Three proposed lower bounds for one electron and charges 3/2 and 1/2 at R = 1.2

In atomic units and in the continuum, h = −∇²/2 − 3/(2r₁) − 1/(2r₂), with the centres fixed 1.2 apart. E is its lowest level.
Test these claims.
(a) The first atom has at least −9/8, and by Newton's theorem its cloud feels at most (1/2)/1.2 from the other centre, so E ≥ −9/8 − (1/2)/1.2.
(b) The 1s orbital of the first centre is that atom's exact ground state, so perturbing it to first order gives E ≥ −9/8 − (1/2)·(1 − 2.8·e^(−3.6))/1.2.
(c) By Teller's theorem the total energy, with the repulsion (3/4)/1.2, is at least that of the separated parts, so E ≥ −9/8 − (3/4)/1.2.

Final and intermediate bounds are rounded outwards (lower ones down, upper ones up) unless marked otherwise, with their coefficients and those of P rounded in the safe direction. The gap comes from the printed bounds.

1. A bound that holds. Put ξ = (r₁ + r₂)/1.2, η = (r₂ − r₁)/1.2, x = (1 − η)/2 and ψ = (ξ + c)^σ·e^(βη − pξ)P(x), with σ = 2.4/(2p) − 1. Then hψ/ψ + 2p²/1.2² = (GP/P − f)/(2r₁r₂), where y = 1/(ξ + c),
f = σ[2pc + σ + 1 − 2(p(c² − 1) + cσ)y + (σ − 1)(c² − 1)y²] and GP = x(1 − x)(4(p² − β²)P + 4βP′ − P″) + (1 − 2x)((2β − 1.2)P − P′).
By Barta's inequality, P > 0 and GP ≥ P·max f prove that h is at least −2p²/R², with R the distance between the centres. P comes from the power series, and a polynomial is nonnegative on [0, 1] if its coefficients' running sums are.
At p = 1.06, σ = 2.4/2.12 − 1 ≈ 0.13208, and c = 0.9 gives f ≤ 0.402 + 0.022y + 0.022y² ≤ 0.420 for 0 < y ≤ 1/1.9.
With β = 0.5, P = 1 − 0.62x + 0.44x² − 0.06x³ + 0.06x⁴ has GP − 0.420P = 0.0388x − 0.001728x² + 0.117264x³ + 0.2316x⁴ − 0.036672x⁵ − 0.209664x⁶, with running sums 0, 0.0388, 0.037072, 0.154336, 0.385936, 0.349264, 0.1396.
So E ≥ −2·1.06²/1.2² = −2809/1800 ≥ −1.5606.

2. A trial state. Take e^(−ξ)Y with Y = 1 + 0.7η + 0.3η². The volume element is (ξ² − η²)dξ dη. So for charges Z₁ and Z₂ and a decay rate w in ξ, ⟨h⟩ = 2⟨w²(ξ² − 1) + (1 − η²)Y′²/Y² − R(Z₁ + Z₂)ξ − R(Z₁ − Z₂)η⟩/(R²⟨ξ² − η²⟩), with separate averages over ξ and η. The weight e^(−2ξ) on ξ > 1 gives ⟨ξ⟩ = 3/2 and ⟨ξ²⟩ = 5/2. Also
Y² = 1 + 1.4η + 1.09η² + 0.42η³ + 0.09η⁴ and (1 − η²)Y′² = 0.49 + 0.84η − 0.13η² − 0.84η³ − 0.36η⁴.
The weight Y² has mean 518/375 on |η| < 1, and gives ⟨η⟩ = 59/148, ⟨η²⟩ = 1481/3626 and ⟨(1 − η²)Y′²/Y²⟩ = 281/1036. So
⟨h⟩ ≈ 2(1²·1.5 + 0.271236 − 2.4·1.5 − 1.2·0.398649)/(1.2²(2.5 − 0.408439)), and ⟨h⟩ ≤ −1.5320.

3. The claims.
(a) comes to about −1.5417, which the bounds here don't decide. The argument fails. Newton's theorem needs a spherical cloud, and the electron can move towards the other centre.
(b) comes to −1.5098 (rounded down), and is false: the trial state lies at least 0.0222 below it. E is concave in the second charge, so its tangent is an upper bound.
(c) comes to −1.75. That's true, as E ≥ −1.5606, but the argument fails. Teller's theorem is about the Thomas–Fermi functional, not the Schrödinger equation.

Result: −1.5606 ≤ E ≤ −1.532. The gap is 1.9% of the trial state's total binding, 1.532.